Temple's bound for an excited level of H₄³⁺ as a rectangle

Nuclei 1,2 (charge 1) are at height z = 1.2, 1 from the z axis, at azimuths 0° and 180°; nuclei 3,4 (charge 1) are at height z = −1.2, 1 from the z axis, at azimuths 0° and 180°. They are held fixed. An electron in ℝ³, at distances r₁, …, r₄ from them, has H = −½Δ − 1/r₁ − 1/r₂ − 1/r₃ − 1/r₄ in atomic units. We enclose the lowest level E that transforms like z under D₂h, about the centroid, from a trial function's mean ⟨H⟩ and variance σ².

Bounds are rounded outwards (lower ones down, upper ones up), and gaps come from the printed numbers. Each basis's ⟨H⟩ and Eckart's numerator are rounded up, and ρ and Eckart's denominator down.

The point group D₂h makes all 4 sites equivalent. The distances, which the sums use unrounded, are
site | to 1 | to 2 | to 3 | to 4 | others' charge/distance, summed
1 | 0 | 2 | 2.4 | 3.12 | 1.24

All trial functions below have E's symmetry. If ρ is at most the next level of that symmetry, then ⟨(H−E)(H−ρ)⟩ ≥ 0, so E ≥ ⟨H⟩ − σ²/(ρ − ⟨H⟩) once ⟨H⟩ < ρ. Birman–Schwinger with N Sturmian shells on each of the 4 sites and a bounded tail certifies these floors under the first three such levels:
N | lowest | second | third | time
2 | −2.08 | −1.20 | −1.09 | 10 ms
4 | −1.68 | −0.787 | −0.604 | 8 ms
6 | −1.65 | −0.749 | −0.548 | 10 ms
8 | −1.64 | −0.742 | −0.543 | 20 ms
12 | −1.63 | −0.739 | −0.542 | 0.1 s
19 | −1.626 | −0.7374 | −0.5410 | 2.7 s
So take ρ = −0.738.

As a first trial function u, add up
4e^(−0.2rᵢ²) + 10e^(−rᵢ²) + 4e^(−6rᵢ²) for i = 1,2, and its negative for i = 3,4.
With T = −½Δ and V = T − H, normalized u has ⟨T⟩ = 0.843, ⟨V⟩ = 2.429, ‖Tu‖² = 1.811, 2⟨Tu,Vu⟩ = 6.332 and ⟨V²⟩ = 7.402. So ⟨H⟩ is in [−1.586, −1.585] and σ² = ‖Hu‖² − ⟨H⟩² ≈ 1.811 − 6.332 + 7.402 − 2.515, from unrounded integrals, is at most 0.367, which gives E ≥ −1.586 − 0.367/0.847 ≥ −2.02.

Now give each site Gaussians with exponents 0.02×2.5ʲ, j = 0–32 for s, 0–16 for p, 0–7 for d and 2–5 for f, and keep their combinations of that symmetry; the interval integrals take 2.8 s. Temple uses the Ritz vector, and Lehmann's bound is Temple's maximized over the basis, which grows in j or in angular momentum, whichever gives the smaller σ². The split is the percentage of σ² within 0.08 of a site, from 0.08 to 0.8, and beyond 0.8 (uncertified).
basis | size | ⟨H⟩ | σ² ≤ | split | Temple | Lehmann | its gap/(−E)
s, j≤4 | 5 | −1.571 | 0.533 | 37/52/11 | −2.22 | −1.73 | 9.8%
s, j≤7 | 8 | −1.6038 | 0.275 | 76/15/9 | −1.922 | −1.704 | 6.2%
s, j≤11 | 12 | −1.6047 | 0.0810 | 56/15/29 | −1.699 | −1.656 | 3.2%
s, j≤16 | 17 | −1.6047 | 0.0408 | 12/30/58 | −1.652 | −1.635 | 1.9%
sp, j≤16 | 51 | −1.62412 | 0.00668 | 67/12/21 | −1.6317 | −1.6280 | 0.24%
sp, j≤21 | 56 | −1.62412 | 0.00283 | 22/28/50 | −1.6274 | −1.6258 | 0.10%
spd, j≤21 | 80 | −1.624482 | 0.000571 | 81/7/12 | −1.62513 | −1.62503 | 0.034%
spd, j≤26 | 85 | −1.624482 | 0.000160 | 32/24/44 | −1.62467 | −1.62463 | 0.0091%
spdf, j≤26 | 101 | −1.6244907 | 5.91×10⁻⁵ | 79/7/14 | −1.624558 | −1.624553 | 0.0038%
spdf, j≤32 | 107 | −1.6244907 | 1.62×10⁻⁵ | 21/28/51 | −1.624509 | −1.624506 | 0.00094%
In the last row Temple's bound is 1.62×10⁻⁵/0.886 ≈ 1.8×10⁻⁵ under ⟨H⟩, and beats the Sturmian floor −1.626.

Raising the top exponent from 4.4×10⁸ to 1.1×10¹¹ divides σ² by 3.6 and lifts Temple's bound by 4.9×10⁻⁵, while the unrounded ⟨H⟩ moves by less than 10⁻⁹. In the row s, j≤4, Lehmann's vector cuts Temple's error, measured from −1.6244907, 5.6-fold although only 26% of it is the wanted state; 72% is the last row's second Ritz state, at −0.737.

Leaving out some of the 107 functions moves the two unrounded bounds as follows:
left out | ⟨H⟩ rises by | Lehmann falls by
j>11 | 3.4×10⁻⁶ | 0.0052
exponents up to 0.05 | 2.1×10⁻⁷ | 2.2×10⁻⁷
p | 0.00088 | 0.0030
d | 0.00029 | 0.00074
f | 8.5×10⁻⁶ | 8.0×10⁻⁵

With ρ = −1.2 from N = 2, Temple's last gap would be 3.8×10⁻⁵ in place of 1.8×10⁻⁵. Lehmann's method with two levels under ρ = −0.541 gives E ≥ −1.624503. Its floor for the second level of this symmetry, with the second Ritz value, puts that level in [−0.736962, −0.736924], which is [0.887528, 0.887579] above E. By Eckart's inequality, at most (⟨H⟩ − E)/(ρ − E) ≤ 1.3×10⁻⁵/0.886 ≤ 1.5×10⁻⁵ of the last Ritz vector's squared norm lies outside the true state. Altogether −1.624503 ≤ E ≤ −1.6244907.